Three charges in a plane, odd under reflection: a lower bound from the local energy, built term by term

Particles 1, 2 and 3 move in the xy plane with masses 1, 2 and 0.5 and charges −1, −1 and 4, and their centre of mass is at rest. The distances of 1 and 2 from 3 are a and b, and from each other u. Throughout, ∇² stands for Σ∇ᵢ²/mᵢ and ∇f·∇g for Σ∇ᵢf·∇ᵢg/mᵢ, summed over the moving particles. E is the lowest level with orbital angular momentum 0 whose spatial wave function is odd under y → −y. In units with ħ = 1, in which the Coulomb energy of unit charges at unit distance is 1,
  H = −∇²/2 + V, with V = −4/a − 4/b + 1/u.
A large variational calculation gives E ≈ −2.44899 (computed), and the continuum for this symmetry starts at −64/45 (the symmetry rules out s orbitals). The task is to prove a lower bound without a basis set.

The configurations are |a − b| ≤ u ≤ a + b. The cosines of the triangle's angles at 1, 2 and 3 are c₁ = (a² + u² − b²)/(2au), c₂ = (b² + u² − a²)/(2bu) and c = (a² + b² − u²)/(2ab). The Cartesian coordinates x₁, y₁, x₂, y₂ are measured from 3. The lowest state is unique and has no nodes beyond those that its symmetry forces, so it is χ times a function of a, b and u, where χ = x₁y₂ − y₁x₂. As ∇²χ = 0, ∇²(χf) = χΔf, where Δf = ∇²f + 2∇χ·∇f/χ. Then
  |∇a|² = 3, |∇b|² = 5/2, |∇u|² = 3/2, ∇a·∇b = 2c, ∇a·∇u = c₁, ∇b·∇u = c₂/2, Δa = 9/a, Δb = 15/(2b), Δu = 9/(2u).

The local energy of φ = χ exp(−S) is
  W = Hφ/φ = V + ΔS/2 − |∇S|²/2.
For any state ψ of this form, integration by parts gives ⟨ψ|H − W|ψ⟩ = ∫|∇ψ − ψ∇φ/φ|²/2 ≥ 0, so E ≥ inf W (Barta's inequality). Here S must be finite inside the region. It may have cusps, but no kink across a surface, which would add a delta function to W. W is concave in the coefficients of S, so optimizing them is a convex problem with one constraint for each configuration, and only a few constraints are active. Adding a multiple of f to S changes W at the rate Δf/2 − ∇S·∇f. It can raise the best bound by at most its coefficient times the sum of these rates, weighted by the active constraints' Lagrange multipliers. Limits are for ε → 0⁺. Where W diverges, the constraint is that its leading coefficient is not negative, and the rates are those of that coefficient. The rates use the printed coefficients. Multipliers and optimized values are only computed. The multipliers add up to 1, apart from those where W diverges, and negligible ones are left out. “Proved” means that W ≥ the bound, with its denominators cleared, was verified rigorously for all configurations by Bernstein subdivision. Proved bounds are rounded down, and the gaps and their percentages come from the bounds and E as printed.

Start with S = αa + βb + γu, for which
  W = (9α − 8)/(2a) + (15β − 16)/(4b) + (9γ + 4)/(4u) − 3α²/2 − 5β²/4 − 3γ²/4 − 2αβc − αγc₁ − βγc₂/2.
With γ = 0, β = 1.07 and α = 0.9, E ≥ −4.6 is proved, which leaves a gap of 2.2 to the computed E.
At the optimum, the active constraints are:
  (1) a = 1/ε + 2, b = 2, u = 1/ε (particle 1 far away, in line on the same side of 3): W → −3α²/2 − 2αβ − αγ − 5β²/4 + βγ/2 − 3γ²/4 + 15β/8 − 2, multiplier 0.5
  (2) a = 2, b = 1/ε + 2, u = 1/ε (particle 2 far away, in line on the same side of 3): W → −3α²/2 − 2αβ + αγ − 5β²/4 − βγ/2 − 3γ²/4 + 9α/4 − 2, multiplier 0.5
  (3) a = 2 + ε, b = ε, u = 2 (particle 2 at 3, in line on the same side of 3): εW → 15β/4 − 4, multiplier 0.94
  (4) a = ε, b = 2 + ε, u = 2 (particle 1 at 3, in line on the same side of 3): εW → 9α/2 − 4, multiplier 0.82
Constraint (1) lies on a = 1/ε + ℓ, b = ℓ, u = 1/ε for some ℓ, where
  W → (15β − 16)/(4ℓ) − 3(α + 2β/3 + γ/3)²/2 − 7(β − γ)²/12.

Each new term comes from a scan of simple ones, with constants sized from the variational wave function. Every candidate in turn is added, with all the coefficients roughly optimized, and one is picked by how much of the gap it closes, with a penalty for a long Δf. The other candidates shown are sampled afterwards, favouring those that gain, but leaving out any that beat it or nearly tie. Pairs of the candidates shown are tried too, though some may be skipped. A pair is kept only if it looks clearly better than those tried that include the term picked and have no tiny coefficient. The search also tries dropping a term that it added earlier, or changing any constant in it. These tries are reported only when they are adopted.

Round 1. About 180 candidates are tried for a term δf, including these:
  f = b²/(a + u), Δf = 20/(a + u) − 9b²/(a(a + u)²) − 9b²/(2u(a + u)²) − 2b(4c + c₂)/(a + u)² + b²(9 + 4c₁)/(a + u)³.
  f = ln(5 + a), Δf = 9/(a(5 + a)) − 3/(5 + a)².
  f = a²/(b + u), Δf = 24/(b + u) − 15a²/(2b(b + u)²) − 9a²/(2u(b + u)²) − 4a(2c + c₁)/(b + u)² + 2a²(4 + c₂)/(b + u)³.
  f = (b − u)²/(1 + b + u)³, Δf = 15(b − u)/(b(1 + b + u)³) − 9(b − u)/(u(1 + b + u)³) + 2(4 − c₂)/(1 + b + u)³ − 45(b − u)²/(2b(1 + b + u)⁴) − 27(b − u)²/(2u(1 + b + u)⁴) − 12(b − u)/(1 + b + u)⁴ + 12(4 + c₂)(b − u)²/(1 + b + u)⁵.
  f = ln(5 + a + b − u), Δf = 9/(a(5 + a + b − u)) + 15/(2b(5 + a + b − u)) − 9/(2u(5 + a + b − u)) − (7 + 4c − 2c₁ − c₂)/(5 + a + b − u)².
  f = (b − u)²/(5 + b + u)³, Δf = 15(b − u)/(b(5 + b + u)³) − 9(b − u)/(u(5 + b + u)³) + 2(4 − c₂)/(5 + b + u)³ − 45(b − u)²/(2b(5 + b + u)⁴) − 27(b − u)²/(2u(5 + b + u)⁴) − 12(b − u)/(5 + b + u)⁴ + 12(4 + c₂)(b − u)²/(5 + b + u)⁵.
The rates are left out, because not all their weighted sums are reliable.
With all the coefficients optimized again:
  f | best δ | bound
  b²/(a + u) | −0.071 | −4.31
  ln(5 + a) | 0.17 | −4.47
  a²/(b + u) | −0.13 | −4.11
  (b − u)²/(1 + b + u)³ | no gain (meaning under about 1% of what is left to gain)
  ln(5 + a + b − u) | no gain
  (b − u)²/(5 + b + u)³ | no gain
Some of their pairs, including the one that looked best, as δf + ηg:
  f | g | best δ, η | bound
  b²/(a + u) | ln(5 + a) | −0.28, 4.1 | −2.90
  b²/(a + u) | a²/(b + u) | −0.059, −0.14 | −3.83
  a²/(b + u) | ln(5 + a + b − u) | −0.40, 4.0 | −3.32
  ln(5 + a) | ln(5 + a + b − u) | 1.4, 0.78 | −4.44
Keep b²/(a + u) and ln(5 + a), so that S = αa + βb + γu + δb²/(a + u) + η ln(5 + a).
With η = 4, δ = −0.3, γ = 0.5, β = 1.2 and α = 0.02, E ≥ −2.92 is proved, which leaves a gap of 0.47.
At the optimum, the active constraints are:
  (1) a = 1.15, b = 2.16, u = 2.13 (73° apart as seen from 3): multiplier 0.64
  (2) a = 2.54, b = 0.69, u = 1.85 (in line on the same side of 3): multiplier 0.34
  (3) a = 1.4, b = 1/ε + 1.4, u = 1/ε (particle 2 far away, in line on the same side of 3): multiplier 0.02
  (4) a = 0.5ε, b = ε, u = 1.5ε (both at 3, in line on opposite sides of 3): εW → 9α + 15β/4 + 3γ/2 + 63δ/16 + 9η/5 − 34/3, multiplier 0.028
Constraint (3) lies on a = ℓ, b = 1/ε + ℓ, u = 1/ε for some ℓ, where
  W → (9α − 9δ − 8)/(2ℓ) − 7(β + γ + δ)²/12 + 9η/(2ℓ(5 + ℓ)) − 3η/(2(5 + ℓ)²) − 3(α + 2β/3 − γ/3 + 2δ/3 + η/(5 + ℓ))²/2.

Round 2. About 180 candidates are tried for a term ζf, including these:
  f = 1/(1 + b + u), Δf = −15/(2b(1 + b + u)²) − 9/(2u(1 + b + u)²) + 2(4 + c₂)/(1 + b + u)³.
  f = (b − u)²/(2 + a)², Δf = 15(b − u)/(b(2 + a)²) − 9(b − u)/(u(2 + a)²) + 2(4 − c₂)/(2 + a)² − 18(b − u)²/(a(2 + a)³) + 8(b − u)(c₁ − 2c)/(2 + a)³ + 18(b − u)²/(2 + a)⁴.
  f = ln(2 + u²), Δf = 12/(2 + u²) − 6u²/(2 + u²)².
  f = ab/(5 + a + b), Δf = 15a/(2b(5 + a + b)) + 9b/(a(5 + a + b)) + 4c/(5 + a + b) − a(25 + 8c)/(2(5 + a + b)²) − b(15 + 4c)/(5 + a + b)² + ab(11 + 8c)/(5 + a + b)³.
  f = (b − u)²/(1 + a), Δf = 15(b − u)/(b(1 + a)) − 9(b − u)/(u(1 + a)) + 2(4 − c₂)/(1 + a) − 9(b − u)²/(a(1 + a)²) + 4(b − u)(c₁ − 2c)/(1 + a)² + 6(b − u)²/(1 + a)³.
  f = (u − a)/(2 + b), Δf = −9/(a(2 + b)) + 9/(2u(2 + b)) − 15(u − a)/(2b(2 + b)²) + (4c − c₂)/(2 + b)² + 5(u − a)/(2 + b)³.
One more from the sample is left out, because its weighted sum of rates is unreliable.
With all the coefficients optimized again:
  f | rates at (1), (2), (3), (4) | weighted sum | best ζ | bound
  1/(1 + b + u) | 0.084, −0.11, 0, −5.3 | −0.13 | no gain
  (b − u)²/(2 + a)² | 0.31, 0.24, −0.82, 0 | 0.26 | 0.63 | −2.80
  ln(2 + u²) | −0.37, 0.23, 0, 0 | −0.16 | −0.29 | −2.88
  ab/(5 + a + b) | 0.031, 0.41, −0.021, 0 | 0.16 | 0.19 | −2.88
  (b − u)²/(1 + a) | 1.4, 1.1, −3.6, 0 | 1.2 | 0.12 | −2.81
  (u − a)/(2 + b) | −0.22, 1.6, 0, −3.8 | 0.30 | 0.36 | −2.83
Keep (b − u)²/(2 + a)², so that S = αa + βb + γu + δb²/(a + u) + η ln(5 + a) + ζ(b − u)²/(2 + a)².
With ζ = 0.6, η = 4.4, δ = −0.43, γ = 0.4, β = 1.287 and α = −0.03, E ≥ −2.81 is proved, which leaves a gap of 0.36.
At the optimum, the active constraints are:
  (1) a = 1.41, b = 1.42, u = 1.65 (71° apart as seen from 3): multiplier 0.49
  (2) a = 2.5, b = 0.74, u = 1.76 (in line on the same side of 3): multiplier 0.24
  (3) a = 1.8, b = 1/ε + 1.8, u = 1/ε (particle 2 far away, in line on the same side of 3): multiplier 0.18
  (4) a = 0.47, b = 0.77, u = 1.24 (in line on opposite sides of 3): multiplier 0.09

Round 3. About 170 candidates are tried for a term κf, including these:
  f = a²/(2 + a), Δf = 24/(2 + a) − 21a/(2 + a)² + 6a²/(2 + a)³.
  f = ln(5 + b), Δf = 15/(2b(5 + b)) − 5/(2(5 + b)²).
  f = b²/(5 + b), Δf = 20/(5 + b) − 35b/(2(5 + b)²) + 5b²/(5 + b)³.
  f = b(u − a)/(2 + a + u).
  f = a²/(1 + a), Δf = 24/(1 + a) − 21a/(1 + a)² + 6a²/(1 + a)³.
With all the coefficients optimized again:
  f | rates at (1), (2), (3), (4) | weighted sum | best κ | bound
  a²/(2 + a) | 0.366, −1.87, −0.433, 3.58 | −0.025 | no gain
  ln(5 + b) | −0.054, 0.22, 0, 0.70 | 0.089 | 2.3 | −2.73
  b²/(5 + b) | 0.18, 0.69, −3.7, 1.4 | −0.29 | −0.34 | −2.75
  b(u − a)/(2 + a + u) | −0.041, −0.20, −1.9, −0.27 | −0.43 | −0.15 | −2.76
  a²/(1 + a) | 0.295, −2.22, −0.650, 5.28 | −0.030 | no gain
Keep ln(5 + b), so that S = αa + βb + γu + δb²/(a + u) + η ln(5 + a) + ζ(b − u)²/(2 + a)² + κ ln(5 + b).
With κ = 2, ζ = 0.7, η = 4, δ = −0.31, γ = 0.4, β = 0.91 and α = 0.01, E ≥ −2.75 is proved, which leaves a gap of 0.30.
At the optimum, the active constraints are:
  (1) a = 1.38, b = 1.87, u = 1.79 (65° apart as seen from 3): multiplier 0.42
  (2) a = 2.74, b = 0.79, u = 1.95 (in line on the same side of 3): multiplier 0.32
  (3) a = 0.75, b = 1.52, u = 2.27 (in line on opposite sides of 3): multiplier 0.16
  (4) a = 1.3, b = 5.6, u = 4.3 (in line on the same side of 3): multiplier 0.1

Round 4. About 170 candidates are tried for a term νf, including these:
  f = (u − a)/(2 + a + u), Δf = −9/(a(2 + a + u)) + 9/(2u(2 + a + u)) − 9(u − a)/(a(2 + a + u)²) − 9(u − a)/(2u(2 + a + u)²) + 3/(2 + a + u)² + (9 + 4c₁)(u − a)/(2 + a + u)³.
  f = ln(20 + u²), Δf = 12/(20 + u²) − 6u²/(20 + u²)².
  f = ln(5 + b²), Δf = 20/(5 + b²) − 10b²/(5 + b²)².
  f = u²/(1 + a + b), Δf = 12/(1 + a + b) − 9u²/(a(1 + a + b)²) − 15u²/(2b(1 + a + b)²) − 2u(2c₁ + c₂)/(1 + a + b)² + u²(11 + 8c)/(1 + a + b)³.
  f = (b − u)²/(10 + b + u)³, Δf = 15(b − u)/(b(10 + b + u)³) − 9(b − u)/(u(10 + b + u)³) + 2(4 − c₂)/(10 + b + u)³ − 45(b − u)²/(2b(10 + b + u)⁴) − 27(b − u)²/(2u(10 + b + u)⁴) − 12(b − u)/(10 + b + u)⁴ + 12(4 + c₂)(b − u)²/(10 + b + u)⁵.
With all the coefficients optimized again:
  f | rates at (1), (2), (3), (4) | weighted sum | best ν | bound
  (u − a)/(2 + a + u) | 0.0348, 0.428, −1.22, 0.0566 | −0.038 | −0.72 | −2.717
  ln(20 + u²) | 0.041, 0.12, −0.16, 0.063 | 0.036 | 2.4 | −2.684
  ln(5 + b²) | −0.35, 0.70, 0.85, −0.97 | 0.12 | 0.16 | −2.724
  u²/(1 + a + b) | 0.625, 1.26, −4.52, 1.79 | 0.12 | 0.076 | −2.728
  (b − u)²/(10 + b + u)³ | 0.0012, 0.0016, −0.00033, −0.00064 | 0.00090 | 30 | −2.715
Keep ln(20 + u²), so that S = αa + βb + γu + δb²/(a + u) + η ln(5 + a) + ζ(b − u)²/(2 + a)² + κ ln(5 + b) + ν ln(20 + u²).
With ν = 2, κ = 2.5, ζ = 0.6, η = 4.4, δ = −0.28, γ = 0.05, β = 0.81 and α = −0.048, E ≥ −2.7 is proved, which leaves a gap of 0.25.
At the optimum, the active constraints are:
  (1) a = 2.4, b = 0.8, u = 1.6 (in line on the same side of 3): multiplier 0.4
  (2) a = 1.3, b = 2.49, u = 2.21 (62° apart as seen from 3): multiplier 0.32
  (3) a = 0.9, b = 3.5, u = 4.4 (in line on opposite sides of 3): multiplier 0.21
  (4) a = 1.2, b = 6.2, u = 5 (in line on the same side of 3): multiplier 0.07
  (5) a = 0.45ε, b = ε, u = 1.45ε (both at 3, in line on opposite sides of 3): the coefficient of 1/ε in W, multiplier 0.014

Round 5. Try other constants in the term (b − u)²/(2 + a)², written as (b − u)²/(k + a)²:
  k = 0.3: −2.785
  k = 1: −2.731
  k = 5: −2.631
  k = 10: −2.685
Keep k = 5, so that S = αa + βb + γu + δb²/(a + u) + η ln(5 + a) + ζ(b − u)²/(5 + a)² + κ ln(5 + b) + ν ln(20 + u²).
With ν = 3, κ = 3, ζ = 2.7, η = 4.3, δ = −0.304, γ = −0.145, β = 0.774 and α = −0.015, E ≥ −2.635 is proved, which leaves a gap of 0.19.
At the optimum, the active constraints are:
  (1) a = 1.19, b = 1.53, u = 1.34 (57° apart as seen from 3): multiplier 0.37
  (2) a = 3.19, b = 0.78, u = 2.41 (in line on the same side of 3): multiplier 0.24
  (3) a = 1.47, b = 3.04, u = 2.65 (61° apart as seen from 3): multiplier 0.21
  (4) a = 1.1, b = 3.8, u = 4.9 (in line on opposite sides of 3): multiplier 0.11
  (5) a = 4.5, b = 0.6, u = 5.1 (in line on opposite sides of 3): multiplier 0.05
  (6) a = 1.6, b = 6.6, u = 5 (in line on the same side of 3): multiplier 0.02
  (7) a = 0.45ε, b = ε, u = 1.45ε (both at 3, in line on opposite sides of 3): the coefficient of 1/ε in W, multiplier 0.026

Round 6. About 160 candidates are tried for a term τf, including these:
  f = (a − b)²/(5 + u), Δf = 18(a − b)/(a(5 + u)) − 15(a − b)/(b(5 + u)) + (11 − 8c)/(5 + u) − 9(a − b)²/(2u(5 + u)²) + 2(a − b)(c₂ − 2c₁)/(5 + u)² + 3(a − b)²/(5 + u)³.
  f = (b − u)²/(2 + a)².
  f = au/(5 + a + u)², Δf = 9a/(2u(5 + a + u)²) + 9u/(a(5 + a + u)²) + 2c₁/(5 + a + u)² − a(15 + 4c₁)/(5 + a + u)³ − 2u(15 + 2c₁)/(5 + a + u)³ + 3au(9 + 4c₁)/(5 + a + u)⁴.
  f = (a − b)²/(10 + a + b), Δf = 18(a − b)/(a(10 + a + b)) − 15(a − b)/(b(10 + a + b)) + (11 − 8c)/(10 + a + b) − 9(a − b)²/(a(10 + a + b)²) − 15(a − b)²/(2b(10 + a + b)²) − 2(a − b)/(10 + a + b)² + (11 + 8c)(a − b)²/(10 + a + b)³.
  f = au/(2 + a + u)², Δf = 9a/(2u(2 + a + u)²) + 9u/(a(2 + a + u)²) + 2c₁/(2 + a + u)² − a(15 + 4c₁)/(2 + a + u)³ − 2u(15 + 2c₁)/(2 + a + u)³ + 3au(9 + 4c₁)/(2 + a + u)⁴.
With all the coefficients optimized again:
  f | best τ | bound
  (a − b)²/(5 + u) | −0.18 | −2.594
  (b − u)²/(2 + a)² | no gain
  au/(5 + a + u)² | no gain
  (a − b)²/(10 + a + b) | −0.15 | −2.604
  au/(2 + a + u)² | −0.51 | −2.625
Keep (a − b)²/(5 + u), so that S = αa + βb + γu + δb²/(a + u) + η ln(5 + a) + ζ(b − u)²/(5 + a)² + κ ln(5 + b) + ν ln(20 + u²) + τ(a − b)²/(5 + u).
With τ = −0.18, ν = 3, κ = 2.6, ζ = 2, η = 3.5, δ = −0.13, γ = −0.13, β = 0.647 and α = 0.153, E ≥ −2.599 is proved, which leaves a gap of 0.15.
At the optimum, the active constraints are:
  (1) a = 3, b = 1.11, u = 2.97 (78° apart as seen from 3): multiplier 0.405
  (2) a = 1.37, b = 2, u = 1.61 (53° apart as seen from 3): multiplier 0.37
  (3) a = 1.58, b = 2.75, u = 2.21 (53° apart as seen from 3): multiplier 0.13
  (4) a = 1.69, b = 0.52, u = 1.17 (in line on the same side of 3): multiplier 0.05
  (5) a = 3.9, b = 0.7, u = 4.6 (in line on opposite sides of 3): multiplier 0.04
  (6) a = 1/ε, b = 3, u = 1/ε + 3 (particle 1 far away, in line on opposite sides of 3): multiplier 0.005
  (7) a = 0.44ε, b = ε, u = 1.44ε (both at 3, in line on opposite sides of 3): the coefficient of 1/ε in W, multiplier 0.05
Constraint (6) lies on a = 1/ε, b = ℓ, u = 1/ε + ℓ for some ℓ, where
  W → (15β − 30τ − 16)/(4ℓ) + 15κ/(4ℓ(5 + ℓ)) − 5κ/(4(5 + ℓ)²) − 3(α − 2β/3 + γ/3 + 3τ − 2κ/(3(5 + ℓ)))²/2 − 7(β + γ − 3τ + κ/(5 + ℓ))²/12.

Round 7. Try other constants in the term ln(5 + a), written as ln(k + a):
  k = 1: −2.566
  k = 2: −2.570
  k = 10: −2.653
Keep k = 1, so that S = αa + βb + γu + δb²/(a + u) + η ln(1 + a) + ζ(b − u)²/(5 + a)² + κ ln(5 + b) + ν ln(20 + u²) + τ(a − b)²/(5 + u).
With τ = −0.21, ν = 2.4, κ = 2, ζ = 2, η = 0.33, δ = −0.116, γ = 0, β = 0.72 and α = 0.534, E ≥ −2.57 is proved, which leaves a gap of 0.12.

In all, S = 0.534a + 0.72b − 0.116b²/(a + u) + 0.33 ln(1 + a) + 2(b − u)²/(5 + a)² + 2 ln(5 + b) + 2.4 ln(20 + u²) − 0.21(a − b)²/(5 + u)
gives E ≥ −2.57. The gap is 5.6% of the first one, and 12% of the binding energy. Optimized, all the terms give −2.566, and leaving out one that was added earlier would give:
  without b²/(a + u): −2.66
  without ln(1 + a): −3.24
  without (b − u)²/(5 + a)²: −2.69
  without ln(5 + b): −2.71
  without ln(20 + u²): −2.68